Li²⁺ in a spherical cavity with a harmonic potential and a Robin wall: Temple and Lehmann bounds

In atomic units, H = −½∇² − 3/r + 0.125r² acts in the 3D continuum region r < 1.5, with ∂ψ/∂r = −2ψ at r = 1.5. Enclose E, the lowest level with ℓ = 0. Levels are counted within that sector.

Bounds, including intermediate ones, are rounded outwards (lower ones down, upper ones up). Gaps and percentages come from the printed numbers.

If E < ρ ≤ E₂, the second level, then (H − E)(H − ρ) ≥ 0. That gives Temple's E ≥ ⟨H⟩ − variance/(ρ − ⟨H⟩) whenever ⟨H⟩ < ρ. A polynomial with one node whose local energy Hψ/ψ is proved to exceed 0.27 shows that E₂ does too. Rounding down, take ρ = 0.2.

Put r = 1.5x and write the radial function as f(x). On 0 < x < 1,
  Hf = [−64x f″ − 128f′ − (576 − 81x³)f]/(288x).
The measure is x² dx, and f needs f′(1) = −3f(1). The first four basis functions are
  f₁ = 4 − 3x,  Hf₁ = −(20/3)/x + 6 + (9/8)x² − (27/32)x³
  f₂ = 5x − 4x²,  Hf₂ = −(20/9)/x − 14/3 + 8x + (45/32)x³ − (9/8)x⁴
  f₃ = 6x² − 5x³,  Hf₃ = −8 + (4/3)x + 10x² + (27/16)x⁴ − (45/32)x⁵
  f₄ = 7x³ − 6x⁴,  Hf₄ = −(56/3)x + (38/3)x² + 12x³ + (63/32)x⁵ − (27/16)x⁶
i, j | ⟨fᵢ, fⱼ⟩ | ⟨fᵢ, Hfⱼ⟩ | ⟨Hfᵢ, Hfⱼ⟩
1, 1 | 17/15 | −10181/3360 | 2577181/161280
1, 2 | 4/5 | −32873/20160 | 3221111/387072
2, 2 | 13/21 | −12347/15120 | 150977437/31933440
1, 3 | 64/105 | −13927/13440 | 5192401/1064448
2, 3 | 1/2 | −18167/40320 | 15226801/4561920
3, 3 | 53/126 | −5701/36960 | 12069247/3843840
1, 4 | 41/84 | −4873/6720 | 74128139/21288960
2, 4 | 5/12 | −679/2640 | ≈2.84445817
3, 4 | 13/36 | 703/73920 | 25969951/7907328
4, 4 | 157/495 | 4337/25740 | 109679137/27675648

Alone, f₁ has ⟨H⟩ = −10181/3808 ≈ −2.674 and variance 6.952. Subtracting 6.952/2.874 ≈ 2.419 gives E ≥ −5.10.
The 2×2 secular equation ε² + 3.12180ε − 2.99615 ≈ 0 has roots −3.8916 and 0.76989 (rounded up), so E ≤ −3.8916. Lehmann's vector, which maximizes the Temple bound, is near
  f = f₁ + f₂ = 4 + 2x − 4x²,
  Hf = −(80/9)/x + 4/3 + 8x + (9/8)x² + (9/16)x³ − (9/8)x⁴,
with ⟨H⟩ = −107471/50688 ≈ −2.120 and variance 6.646. Subtracting 6.646/2.32 ≈ 2.865 gives E ≥ −4.99.
The 3×3 secular equation ε³ − 4.28231ε² − 35.4305ε + 10.7731 ≈ 0 has roots −4.3762, 0.29432 and 8.3643 (rounded up), so E ≤ −4.3762. Lehmann's vector is near
  f = f₁ − 5f₂ + 2f₃ = 4 − 28x + 32x² − 10x³,
  Hf = (40/9)/x + 40/3 − (112/3)x + (169/8)x² − (63/8)x³ + 9x⁴ − (45/16)x⁵,
with ⟨H⟩ ≈ −1.058 and variance 4.8409. Subtracting 4.8409/1.258 ≈ 3.85 gives E ≥ −4.91.
The 4×4 secular equation ε⁴ − 26.1406ε³ + 51.9081ε² + 793.701ε − 222.671 ≈ 0 has roots −4.4696, 0.27625, 8.1177 and 22.217 (rounded up), so E ≤ −4.4696. Lehmann's vector is near
  f = 6f₁ − 15f₂ + 16f₃ − 6f₄ = 24 − 93x + 156x² − 122x³ + 36x⁴,
  Hf = −(20/3)/x − 22 + (40/3)x + (363/4)x² − (3141/32)x³ + (351/8)x⁴ − (549/16)x⁵ + (81/8)x⁶,
with ⟨H⟩ = −408075/98696 ≈ −4.135 and variance 2.166. Subtracting 2.166/4.335 ≈ 0.500 gives E ≥ −4.635.

More polynomials close the gap, which is given relative to Δ = E₂ − E ≈ 4.75:
functions | Ritz upper | Temple with Ritz's vector | Lehmann lower | gap/Δ | seconds
1 | −2.6 | −5.1 | −5.1 | 0.53 | 0.001
2 | −3.8 | −6.5 | −5.0 | 0.25 | 0.002
3 | −4.37 | −5.48 | −4.90 | 0.11 | 0.003
4 | −4.46 | −4.66 | −4.62 | 0.034 | 0.005
6 | −4.47832 | −4.47926 | −4.47884 | 1.1e-4 | 0.008
8 | −4.47834462 | −4.47834565 | −4.47834509 | 9.9e-8 | 0.01

At ρ = 0.2, raising the lower bound from −4.62 to −4.47834509 closes 89% of the 4-function gap.

The sector's lowest level of H + gr² is concave in g, with slope ⟨r²⟩. Local-energy bounds put it above −4.44630 at g = 0.1, above −4.51095 at g = −0.1 and below −4.47834 at g = 0. The two chords give 0.3204 ≤ ⟨r²⟩ ≤ 0.3261.